Two electrons in an elliptic quantum dot

Two electrons in a trap with frequencies 1 and 1.5 have the relative Hamiltonian H = p² + ¼[x² + 2.25y²] + λ/r on ℝ², in oscillator units, with λ = 4. E₁ ≤ E₂ ≤ … are its triplet levels that are odd in x and even in y.

Bounds, including ρ, are rounded outwards (lower ones down, upper ones up). Gaps come from the printed numbers.

At λ = 0, the levels (i + ½) + 1.5(j + ½), with i odd and j even, begin with 2.25 at (1, 0), 4.25 at (3, 0), 5.25 at (1, 2), 6.25 at (5, 0), 7.25 at (3, 2) and 8.25 at (1, 4). The tangent 4/r ≥ 6/2.36 − 2r²/2.36³ takes 0.6086 off each squared trap frequency, leaving modes 0.6256 and 1.2812. So E₁ ≥ 4.121 from 2.5424 + 1.5 × 0.6256 + 0.5 × 1.2812 and E₂ ≥ 5.372 from 2.5424 + 3.5 × 0.6256 + 0.5 × 1.2812.

Trial functions are rᵏ cos lθ exp(−0.3r²), with θ the angle from the x axis and |l| ≤ k ≤ D. H sends rᵏ to (l² − k²)rᵏ⁻² + λrᵏ⁻¹ + (1.2k + 1.2)rᵏ + (0.2025 − 0.3125 cos²θ)rᵏ⁺², and between l = 1, 3 and 5, cos²θ has diagonal 3/4, 1/2, 1/2 and couplings 1/4 and 1/4.

Levels rise with λ, and if Eₙ₊₁ ≥ ρ, a state with mean η < ρ and variance σ² proves Eₙ ≥ η − σ²/(ρ − η). So start from E₆ ≥ 8.25, and raise λ while the Ritz value of E₅ (D = 28) stays under that.
λ | Ritz values just below η | η − σ²/(ρ − η) | from here on
2.5 | 3.71, 5.49, 6.39, 7.36 | 8.2076 − (3.1×10⁻¹⁷)/(8.25 − 8.2076) | E₅ ≥ 8.207
4 | 4.47, 6.17, 7.02 | 7.9864 − (3.5×10⁻¹⁷)/(8.207 − 7.9864) | E₄ ≥ 7.986

At λ = 4, take ρ = 7.986. On the lowest three Ritz vectors, each negative eigenvalue μ of H − ρ against (H − ρ)² gives one of Lehmann's lower bounds ρ + 1/μ, from E₃ down. E₁'s gap is relative to its Coulomb shift 2.22.
D | functions | E₃ | E₂ | E₁ | σ² for E₁ | gap | time
4 | 6 | [6.68, 7.17] | [6.01, 6.32] | [4.4629, 4.4728] | 0.029 | 0.45% | 9 ms
6 | 12 | [6.989, 7.031] | [6.150, 6.178] | [4.46603, 4.46644] | 0.0014 | 0.018% | 10 ms
8 | 20 | [7.0207, 7.0229] | [6.1667, 6.1684] | [4.466219, 4.466233] | 4.4×10⁻⁵ | 0.00063% | 10 ms
12 | 42 | [7.0225216, 7.0225235] | [6.1679204, 6.1679225] | [4.466227140, 4.466227148] | 2.5×10⁻⁸ | 3.6×10⁻⁷% | 20 ms
For E₁ alone, ρ = 5.372 would have served too. E₁'s trial state has weights 0.9482, 0.0504, 0.0014 in l = 1, 3, 5, and under 0.0001 in each other l.